Bosons in a Landau level at ν = 100 with V₀, V₂, V₄ and V₆ repulsion: bounds in the thermodynamic limit

Bosons are restricted to a Landau level of the infinite plane, at filling ν = 100. Pairs of relative angular momentum m have the energies V₀ = 1, V₂ = 0.6, V₄ = 0.4 and V₆ = 0.2, and the others none. The magnetic length is 1. Bound e, the least energy per particle of a translation-invariant state.

Bounds are rounded outwards (lower ones down, upper ones up). Gaps come from the printed numbers.

Uncorrelated bosons have e₀ = 2ν Σ V_m = 440. A condensate with one vortex per cell has e = ν Σ_G u(G) over the reciprocal lattice, with u = Σ V_m L_m(G²) exp(−G²/2) = (11/5 − 4 G² + 3 G⁴ − (14/15) G⁶ + (17/120) G⁸ − (1/100) G¹⁰ + (1/3600) G¹²) exp(−G²/2). Averaged over translations, these bound e from above. Each u is taken at the unrounded G, and r collects the further shells and the rounding.
Triangular, G ≈ 0, 2.69, 4.67, 5.39: 100·[2.2 + 6·0.177 + 6·0.0787 + 6·0.0201 + r] ≤ 385.62, with r ≈ 0.00131.
Square, G ≈ 0, 2.51, 3.54, 5.01: 100·[2.2 + 4·0.171 + 4·0.124 + 4·0.0461 + r] ≤ 365.17, with r ≈ 0.08721.
Rectangular of aspect 4.75 (the best of 32 further shapes), G ≈ 0, 1.15, 2.30, 3.45: 100·[2.2 + 2·0.203 + 2·0.172 + 2·0.130 + r] ≤ 349.12, with r ≈ 0.28114.

The pair projector on m has the Fourier transform 4π L_m(q²) exp(−q²/2), with Laguerre's L_m. A positive-definite interaction costs at least its Hartree energy less its self-energy, which for that projector is ν − (−1)^m per particle. Pairs with odd m don't occur, so their energies can be changed freely, and the others can be lowered. So use any pair energies w_m with w_m ≤ V_m for even m and P(x) = Σ w_m L_m(x) ≥ 0 for x = q² ≥ 0. Then e ≥ 99 Σ_even w_m + 101 Σ_odd w_m.
With w₀, …, w₃ = 1, 0.31, 0.6, 0, Σ w_m L_m(x) = 1.91 − 1.51 x + 0.6 x²/2!. An exact root count shows P ≥ 0, with a local minimum of 0.0099 at q ≈ 1.59. So e ≥ 99·1.6 + 101·0.31 ≥ 189.71.
With w₀, …, w₉ = 1, 0.543, 0.6, 0.321, 0.329, 0.297, 0.2, 0.065, 0, −0.007, Σ w_m L_m(x) = 3.348 − 7.099 x + 10.62 x²/2! − 10.294 x³/3! + 6.207 x⁴/4! − 1.98 x⁵/5! + 0.067 x⁶/6! + 0.187 x⁷/7! − 0.063 x⁸/8! + 0.007 x⁹/9!. An exact root count shows P ≥ 0, with local minima of 0.0013 at q ≈ 1.13, 0.0023 at q ≈ 2.24, 0.86 at q ≈ 3.86 and 491 at q ≈ 5.37. So e ≥ 99·2.129 + 101·1.219 ≥ 333.89.

The table gives nearly the best such bound, with w_m to six places, as more m are used, so its rows are separate certificates that can beat the more coarsely rounded working above. It also describes the dual optimum (uncertified): the rings where P = 0, which carry all its structure factor, and its pairs per particle in each channel, which would be 200 without correlations.
m ≤ | e ≥ | gap | first rings, q | pairs, m = 0, 2, … | time
1 | 99.00 | 275% | – | 99.0 | 90 ms
3 | 190.36 | 175% | 1.59 | 165, 42.2 | 0.5 s
5 | 262.63 | 95% | 1.28, 2.76 | 237, 0, 63.2 | 0.5 s
7 | 323.75 | 28% | 1.12, 2.32, 4.00 | 279, 42.0, 0, 98.3 | 0.4 s
9 | 334.37 | 16% | 1.13, 2.24, 3.87 | 292, 12.1, 0, 173 | 0.3 s
13 | 335.16 | 15% | 1.13, 2.24 | 291, 8.92, 2.97, 187 | 0.3 s
21 | 335.64 | 15% | 1.14, 2.24 | 290, 7.28, 6.75, 193 | 0.6 s
33 | 335.75 | 15% | 1.14, 2.23 | 291, 6.08, 7.95, 192 | 0.9 s
So 335.75 ≤ e ≤ 349.12, with the lower bound from the row m ≤ 33, whose own certificate isn't printed. Gaps are shares of e₀ − 349.12 = 90.88, and include the trial state's error.

Other fillings, with m ≤ 21:
ν | e ≥ | e ≤ | best state tried
2/3 | 1.40 | 2.33 | rectangular of aspect 4.75
3/2 | 4.19 | 5.24 | rectangular of aspect 4.75
3 | 9.23 | 10.48 | rectangular of aspect 4.75
6 | 19.30 | 20.95 | rectangular of aspect 4.75
20 | 66.31 | 69.83 | rectangular of aspect 4.75